Heisenberg chain of five spins with a mode that stretches one bond and shortens another

With Pauli matrices X, Y, Z, and no cut-off on the quanta, whose energy is the unit,
H = h + a†a + gV(a + a†), g = 0.4,
h = 0.25(Z₁ + Z₂ + Z₃ + Z₄ + Z₅) + 0.5(X₁X₂ + Y₁Y₂ + Z₁Z₂ + X₂X₃ + Y₂Y₃ + Z₂Z₃ + X₃X₄ + Y₃Y₄ + Z₃Z₄ + X₄X₅ + Y₄Y₅ + Z₄Z₅),
V = X₁X₂ + Y₁Y₂ + Z₁Z₂ − X₃X₄ − Y₃Y₄ − Z₃Z₄.
Enclose the lowest energy E.

Bounds are rounded outwards (lower ones down, upper ones up). Gaps come from the printed numbers.

h has the lowest level −4.106. With |A|² = A†A, dropping |a + gV|² leaves h − 0.16V² ≥ −5.648, where
V² = 6 − 2(X₁X₂ + Y₁Y₂ + Z₁Z₂ + X₃X₄ + Y₃Y₄ + Z₃Z₄) − 2(X₁X₂X₃X₄ + X₁X₂Y₃Y₄ + X₁X₂Z₃Z₄ + Y₁Y₂X₃X₄ + Y₁Y₂Y₃Y₄ + Y₁Y₂Z₃Z₄ + Z₁Z₂X₃X₄ + Z₁Z₂Y₃Y₄ + Z₁Z₂Z₃Z₄).
The bound ignores the commutators
C = [h, V] = i(X₁Y₂Z₃ − X₁Z₂Y₃ − Y₁X₂Z₃ + Y₁Z₂X₃ + Z₁X₂Y₃ − Z₁Y₂X₃ + X₂Y₃Z₄ − X₂Z₃Y₄ − Y₂X₃Z₄ + Y₂Z₃X₄ + Z₂X₃Y₄ − Z₂Y₃X₄ − X₃Y₄Z₅ + X₃Z₄Y₅ + Y₃X₄Z₅ − Y₃Z₄X₅ − Z₃X₄Y₅ + Z₃Y₄X₅),
D = [V, C] = 4(X₁X₃ + Y₁Y₃ + Z₁Z₃ + X₂X₄ + Y₂Y₄ + Z₂Z₄ + X₃X₅ + Y₃Y₅ + Z₃Z₅ − X₄X₅ − Y₄Y₅ − Z₄Z₅) − 8(X₂X₃ + Y₂Y₃ + Z₂Z₃) + 4(X₁Y₂X₃Y₄ − X₁Y₂Y₃X₄ + X₁Z₂X₃Z₄ − X₁Z₂Z₃X₄ − Y₁X₂X₃Y₄ + Y₁X₂Y₃X₄ + Y₁Z₂Y₃Z₄ − Y₁Z₂Z₃Y₄ − Z₁X₂X₃Z₄ + Z₁X₂Z₃X₄ − Z₁Y₂Y₃Z₄ + Z₁Y₂Z₃Y₄),
C†C = 18 − 2(X₁X₂ + Y₁Y₂ + Z₁Z₂ + X₁X₃ + Y₁Y₃ + Z₁Z₃ + X₂X₄ + Y₂Y₄ + Z₂Z₄ + X₃X₅ + Y₃Y₅ + Z₃Z₅ + X₄X₅ + Y₄Y₅ + Z₄Z₅) + 4(X₁X₄ + Y₁Y₄ + Z₁Z₄ − X₂X₃ − Y₂Y₃ − Z₂Z₃ − X₂X₅ − Y₂Y₅ − Z₂Z₅ − X₃X₄ − Y₃Y₄ − Z₃Z₄) − 4(X₁X₂X₃X₄ + Y₁Y₂Y₃Y₄ + Z₁Z₂Z₃Z₄ − X₂X₃X₄X₅ − Y₂Y₃Y₄Y₅ − Z₂Z₃Z₄Z₅) − 2(X₁X₂Y₃Y₄ + X₁X₂Z₃Z₄ + X₁Y₂X₃Y₄ + X₁Z₂X₃Z₄ + Y₁X₂Y₃X₄ + Y₁Y₂X₃X₄ + Y₁Y₂Z₃Z₄ + Y₁Z₂Y₃Z₄ + Z₁X₂Z₃X₄ + Z₁Y₂Z₃Y₄ + Z₁Z₂X₃X₄ + Z₁Z₂Y₃Y₄ + X₁Y₂X₄Y₅ − X₁Y₂Y₄X₅ + X₁Z₂X₄Z₅ − X₁Z₂Z₄X₅ − Y₁X₂X₄Y₅ + Y₁X₂Y₄X₅ + Y₁Z₂Y₄Z₅ − Y₁Z₂Z₄Y₅ − Z₁X₂X₄Z₅ + Z₁X₂Z₄X₅ − Z₁Y₂Y₄Z₅ + Z₁Y₂Z₄Y₅ − X₂X₃Y₄Y₅ − X₂X₃Z₄Z₅ − X₂Y₃X₄Y₅ − X₂Z₃X₄Z₅ − Y₂X₃Y₄X₅ − Y₂Y₃X₄X₅ − Y₂Y₃Z₄Z₅ − Y₂Z₃Y₄Z₅ − Z₂X₃Z₄X₅ − Z₂Y₃Z₄Y₅ − Z₂Z₃X₄X₅ − Z₂Z₃Y₄Y₅).

Eigenstates have ⟨[H, Va]⟩ = ⟨(C − V)a − gV²⟩ = 0. Adding cg times this and its adjoint turns the square into |a + g(1 − c)V − gcC|², and leaves h − g²[(1 + c²)V² − c(1 − c)D + c²C†C]. Its lowest level, a lower bound on E for any c, is at least −5.482 at c = 0.03, −5.393 at 0.05, −5.259 at 0.1, −5.269 at 0.15 and −5.431 at 0.2 (near the best of eleven values tried, 20 ms in all). For c = 0.1 the operator is
h − 0.1616V² + 0.0144D − 0.0016C†C.

The adiabatic bound works with the coordinate q = (a + a†)/2 instead. The zero-point energy of an oscillator of frequency κ gives a†a ≥ (1 − κ²)q² − (1 − κ)/2, and what is left can be minimized at each q. The lowest level of h + 0.8qV is concave in q, so it lies above its chords, and its slope is at most 3.28 in size. At q = −2, −1.75, …, 2 it is at least −8.258, −7.47, −6.684, −5.903, −5.128, −4.487, −4.095, −4.014, −4.106, −4.335, −4.727, −5.271, −5.916, −6.62, −7.355, −8.109, −8.875. With κ = 0.1 the worst piece is −2.831 − 3.016q + 0.99q² − 0.45, at q ≈ 1.523, so E ≥ −5.579. A finer and wider grid gives −5.577 at κ = 0.1, and a coherent state at q = 1.5 gives E ≤ −5.104.

Ritz gives −4.436 with 1 quantum, −4.697 with 2, −5.016 with 4 and −5.1467 with 8. From below, E ≥ x if every 32×32 pivot Fₙ = h + n − x − (n + 1)g²VFₙ₊₁⁻¹V is positive, where a completed square shows Fₙ ≥ n/2 for large n. With that and Ritz at 25 quanta, E is in [−5.1496289, −5.1496288] (90 ms). Relative to the shift from h's level (≈ 1.04) the gaps are 48% (square), 11% (commutator) and 41% (adiabatic).

uncertified means | h | V² | D | C†C
lowest level at c = 0 | −3.55 | 13.12 | 38.86 | 43.46
at c = 0.1 | −3.36 | 13.49 | 23.71 | 40.09
Ritz state, with ⟨a†a⟩ ≈ 2.1 | −3.00 | 14.47 | 14.11 | 39.84

As g varies, with the lower bounds on the left:
g | square | commutator (c) | adiabatic (κ) | E | coherent state
0.1 | −4.159 | −4.135 (0.2) | −4.206 (0.88) | [−4.125, −4.124] | −4.112
0.2 | −4.356 | −4.241 (0.2) | −4.367 (0.65) | [−4.198, −4.197] | −4.139
0.3 | −4.810 | −4.524 (0.2) | −4.711 (0.25) | [−4.423, −4.422] | −4.288
0.4 | −5.648 | −5.259 (0.1) | −5.577 (0.1) | [−5.150, −5.149] | −5.104
0.6 | −8.543 | −8.178 (0.05) | −8.622 (0.05) | [−8.139, −8.138] | −8.131
0.8 | −12.890 | −12.586 (0.03) | −13.058 (0) | [−12.560, −12.559] | −12.554